Klein–Gordon levels of a spinless particle in the Pöschl–Teller well, from both sides

In the continuum in three dimensions (ħ = c = 1, unit mass), (E − V)²ψ = (1 − ∇²)ψ with V = −1.2 sech²(0.1r). Bound the lowest positive E for ℓ = 2, ℓ = 3 and ℓ = 4. Errors are relative to the binding energy 1 − E.

Bounds are rounded outwards (lower ones down, upper ones up). Errors come from the printed numbers.

In each sector, and for any φ(r), completing a square gives 1 − ∇² ≥ M = 1 + φ′ + (2ℓ + 2)φ/r − φ². A solution needs (E − V)² ≥ M somewhere, and V ≤ 0, so E ≥ inf L with L = V + √M. From above, a trial energy E < 1 is at or above the level once ⟨(E − V)²⟩ ≥ 1 + ⟨p²⟩ in some state, so any reduced radial function u gives E ≤ ⟨V⟩ + √(1 + ⟨p²⟩ − ⟨V²⟩ + ⟨V⟩²). From a simple start, and with coefficients from convex optimization, each step adds the term that does best and can be rounded and proved in interval arithmetic, with near ties going to the shorter formula. A few of the others, picked by rank, are compared with it, using unrounded and uncertified optima. The tables give L at a few radii, the lower bound's error, and the time to round and prove it. Errors are measured from the middle of a validated node count's interval.

Take ℓ = 2.
1. With φ = 0.7, M = 4.2/r + 0.51 and L ≥ 0.214, tightest at r ≈ 4.6.
2. Adding r/(100 + r²) removes 82% of the error. That gain would be 92% as large with r e^(−0.5r) and 20% with r/√(400 + r²). The constant drops out. With φ = 17r/(100 + r²), M = 1 + 119/(100 + r²) − 323r²/(100 + r²)² and L ≥ 0.2534, tightest at r ≈ 4.5.
3. Adding r/(400 + r²) removes 89% of the error. That gain would be 86% as large with r/√(100 + r²) and 2.0% with r/(0.2 + r). With φ = 9.6r/(100 + r²) + 27.39r/(400 + r²), M = 1 + 67.2/(100 + r²) + 191.73/(400 + r²) − 111.36r²/(100 + r²)² − 525.888r²/((100 + r²)(400 + r²)) − 804.9921r²/(400 + r²)² and L ≥ 0.26102, tightest at r ≈ 4.6.
4. Adding r/√(25 + r²) removes 78% of the error. That gain would be 89% as large with r/(25 + r²) and under 1% with e^(−2r). With φ = 11.2r/(100 + r²) + 27.86r/(400 + r²) − 0.0963r/√(25 + r²), φ′ + 6φ/r = 56(140 + r²)/(100 + r²)² + 139.3(560 + r²)/(400 + r²)² − 0.0963(175 + 6r²)/(25 + r²)^(3/2) and L ≥ 0.26174, tightest at r ≈ 0, 5.1 and 12.
A node count gives 0.26194748 < E < 0.26194750.
step | L(2) | L(3.3) | L(4.6) | L(6.1) | L(8) | error | time
1 | 0.462 | 0.257 | 0.215 | 0.250 | 0.346 | 6.5% | 20 ms
2 | 0.2697 | 0.2586 | 0.2535 | 0.2638 | 0.3074 | 1.2% | 50 ms
3 | 0.26441 | 0.26204 | 0.26102 | 0.26222 | 0.26529 | 0.13% | 0.1 s
4 | 0.26216 | 0.26209 | 0.26179 | 0.26189 | 0.26257 | 0.028% | 0.3 s
u = r³ e^(−0.69r) has ⟨p²⟩ = 0.4761, ⟨V⟩ ≈ −0.9284 and ⟨V²⟩ ≈ 0.8876, so the root is about 1.2043 and E ≤ 0.276 (1.9%). u = r³ e^(−1.33√(r² + 64)) has ⟨p²⟩ ≈ 0.47725354, ⟨V⟩ ≈ −0.94750323 and ⟨V²⟩ ≈ 0.91222703, so the root is about 1.20945809 and E ≤ 0.2619549 (0.0010%). The Schrödinger level, near 0.2895 with its rest mass, is too high by about 3.7%.

Take ℓ = 3.
1. With φ = 0.8, M = 6.4/r + 0.36 and L ≥ 0.334, tightest at r ≈ 5.4.
2. Adding r/(100 + r²) removes 78% of the error. That gain would be 85% as large with r e^(−0.1r). The constant drops out. With φ = 18r/(100 + r²), M = 1 + 162/(100 + r²) − 360r²/(100 + r²)² and L ≥ 0.3662, tightest at r ≈ 5.6.
3. Adding r/(400 + r²) removes 89% of the error. That gain would be 84% as large with r/√(100 + r²). With φ = 9.9r/(100 + r²) + 27.4r/(400 + r²), M = 1 + 89.1/(100 + r²) + 246.6/(400 + r²) − 117.81r²/(100 + r²)² − 542.52r²/((100 + r²)(400 + r²)) − 805.56r²/(400 + r²)² and L ≥ 0.37444, tightest at r ≈ 5.3.
A node count gives 0.37542909 < E < 0.37542911.
step | L(3) | L(4) | L(5.4) | L(7) | L(9) | error | time
1 | 0.481 | 0.373 | 0.335 | 0.367 | 0.451 | 6.6% | 20 ms
2 | 0.3896 | 0.3763 | 0.3664 | 0.3753 | 0.4182 | 1.5% | 50 ms
3 | 0.37773 | 0.37553 | 0.37445 | 0.37587 | 0.37845 | 0.16% | 90 ms
u = r⁴ e^(−0.77r) has ⟨p²⟩ = 0.5929, ⟨V⟩ ≈ −0.8644 and ⟨V²⟩ ≈ 0.7749, so the root is about 1.2511 and E ≤ 0.387 (1.9%). u = r⁴ e^(−1.36√(r² + 64)) has ⟨p²⟩ ≈ 0.60365611, ⟨V⟩ ≈ −0.88438146 and ⟨V²⟩ ≈ 0.79864585, so the root is about 1.25981778 and E ≤ 0.3754364 (0.0012%).

Take ℓ = 4.
1. With φ = 0.8, M = 8/r + 0.36 and L ≥ 0.446, tightest at r ≈ 5.8.
2. Adding r/(100 + r²) removes 72% of the error. That gain would be 86% as large with r e^(−0.1r). The constant drops out. With φ = 18.5r/(100 + r²), M = 1 + 203.5/(100 + r²) − 379.25r²/(100 + r²)² and L ≥ 0.4718, tightest at r ≈ 6.2.
3. Adding r/(400 + r²) removes 90% of the error. That gain would be 82% as large with r/√(100 + r²). With φ = 10.2r/(100 + r²) + 27.19r/(400 + r²), M = 1 + 112.2/(100 + r²) + 299.09/(400 + r²) − 124.44r²/(100 + r²)² − 554.676r²/((100 + r²)(400 + r²)) − 793.6761r²/(400 + r²)² and L ≥ 0.48091, tightest at r ≈ 6.0 and 15.
A node count gives 0.481868 < E < 0.481869.
step | L(3) | L(4.7) | L(6.1) | L(7.7) | L(10) | error | time
1 | 0.642 | 0.466 | 0.448 | 0.485 | 0.573 | 6.9% | 20 ms
2 | 0.5080 | 0.4812 | 0.4719 | 0.4818 | 0.5301 | 1.9% | 50 ms
3 | 0.48667 | 0.48197 | 0.48093 | 0.48214 | 0.48392 | 0.18% | 90 ms
u = r⁵ e^(−0.84r) has ⟨p²⟩ = 0.7056, ⟨V⟩ ≈ −0.80419 and ⟨V²⟩ ≈ 0.67549, so the root is about 1.29493 and E ≤ 0.4908 (1.7%). u = r⁵ e^(−1.58√(r² + 100)) has ⟨p²⟩ ≈ 0.714059, ⟨V⟩ ≈ −0.820612 and ⟨V²⟩ ≈ 0.690635, so the root is about 1.302624 and E ≤ 0.48202 (0.029%).

Without the node counts, the best bounds above put the steps from one of these levels to the next between 0.1124 and 0.1137, and between 0.1054 and 0.1076.